The Lipkin–Meshkov–Glick model with 8 fermions: bounds from sums of squares

Eight fermions occupy two 8-fold levels a distance 15 apart, in the multiplet of largest quasi-spin. They have the pair-scattering term −(S₊² + S₋²)/2, an exchange term −0.5 (S_x² + S_y²) and a one-body mixing −2 S_x. On the 9 states of S = 4, with [S_x, S_y] = iS_z,
H = −1.5 S_x² + 0.5 S_y² − 2 S_x + 15 S_z.
Bound the lowest eigenvalue E.

Bounds are rounded outwards (lower ones down, upper ones up). Gaps and percentages come from the printed numbers, unless stated otherwise.

A coherent state along the unit vector n has ⟨S_x²⟩ = 14 n_x² + 2, so ⟨H⟩ = −21 n_x² + 7 n_y² − 8 n_x + 60 n_z − 2. At n = (0.36, 0, −√0.8704), E ≤ −63.578. At the unrounded minimum the curvatures of ⟨H⟩/S are 6.924 and 19.57, so harmonic fluctuations would lower its −63.5788 by (√19.57 − √6.924)²/4, to −64.3820 (uncertified). With m the projection on the unrounded best n, the states m = 3 and 2 lie 13.2 and 26.9 above m = 4, and |⟨4|H|2⟩| ≈ 4.78. Mixing m ≥ 2 gives E ≤ −64.4097 and m ≥ 0 gives E ≤ −64.4843.

Berezin–Lieb. H is an integral over coherent-state projectors, which resolve the identity, of a function found by S_x → 5 n_x and S_x² → 5·5.5 n_x² − 2.5. So E is at least that function's minimum on the sphere. The function is −41.25 n_x² + 13.75 n_y² − 10 n_x + 75 n_z + 2.5. Adding 48.95 (n² − 1) and completing squares, E ≥ 2.5 − 48.95 − 5²/7.7 − 37.5²/48.95 ≥ −78.426.

Real squares. Adding 1.94 times the Casimir S_x² + S_y² + S_z² = 20 gives H + 38.8 = 0.44 S_x² + 2.44 S_y² + 1.94 S_z² − 2 S_x + 15 S_z. Completing each square, E ≥ −38.8 − 1²/0.44 − 7.5²/1.94 ≥ −70.068. Equality would need the sharp values S_x ≈ 2.27, S_y = 0 and S_z ≈ −3.87, against ΔS_x ΔS_y ≥ |⟨S_z⟩|/2 ≈ 1.935.

Complex squares are positive too, and bring in the commutators:
A = 0.4 S_x − 0.83 iS_y − 0.435, A†A = 0.16 S_x² + 0.6889 S_y² − 0.348 S_x + 0.332 S_z + 0.189225,
B = 1.9 S_z − 1.13 iS_y + 7.085, B†B = 1.2769 S_y² + 3.61 S_z² − 2.147 S_x + 26.923 S_z + 50.197225.
With 1.9 times the Casimir,
H + 38 = 0.4 S_x² + 2.4 S_y² + 1.9 S_z² − 2 S_x + 15 S_z = A†A/0.4 + B†B/1.9 + r S_y² − 0.435²/0.4 − 7.085²/1.9,
where r = 2.4 − 0.83²/0.4 − 1.13²/1.9 ≈ 0.0057 > 0. So E ≥ −38 − 0.435²/0.4 − 7.085²/1.9 ≥ −64.893.

Diagonalization gives E ≤ −64.491063, which is about 0.912 below the best coherent state's −63.5788. Gaps are shares of that 0.912. The ground state's unrounded moments give ⟨A†A/0.4⟩ ≈ 0.15, ⟨B†B/1.9⟩ ≈ 0.24 and ⟨r S_y²⟩ ≈ 0.0068. The harmonic estimate is too high by 12%. The best sums of squares of polynomials of degree d in the spin give these bounds, beside the (uncertified) moments of their dual solutions. Each row has its own certificate, which isn't printed, so d = 1 can beat the rounded squares above.
d | operators | E ≥ | gap | ⟨S_x²⟩ | ⟨S_y²⟩ | ⟨S_z²⟩ | ⟨S_x⟩ | ⟨S_z⟩ | time
1 | 4 | −64.887007 | 43% | 4.98 | 0.90 | 14.12 | 1.07 | −3.72 | 20 ms
2 | 9 | −64.491069 | 0.00066% | 4.51 | 1.19 | 14.30 | 1.24 | −3.72 | 70 ms
exact | – | −64.491064 | – | 4.51 | 1.19 | 14.30 | 1.24 | −3.72 | –

For other spins, with the linear terms multiplied by S/4, the energy, that scale and each method's gap are below. The row S = 4 uses the figures above, and the others unrounded ones.
S | E ≤ | scale | Berezin–Lieb | real squares | d = 1 | d = 2
2 | −16.703 | 0.390 | 2002% | 696% | 108% | ≤0.01%
4 | −64.491 | 0.912 | 1528% | 612% | 43% | 0.00066%
8 | −253.059 | 1.89 | 1401% | 604% | 18% | ≤0.01%
16 | −1002.394 | 3.78 | 1378% | 617% | 7.6% | ≤0.01%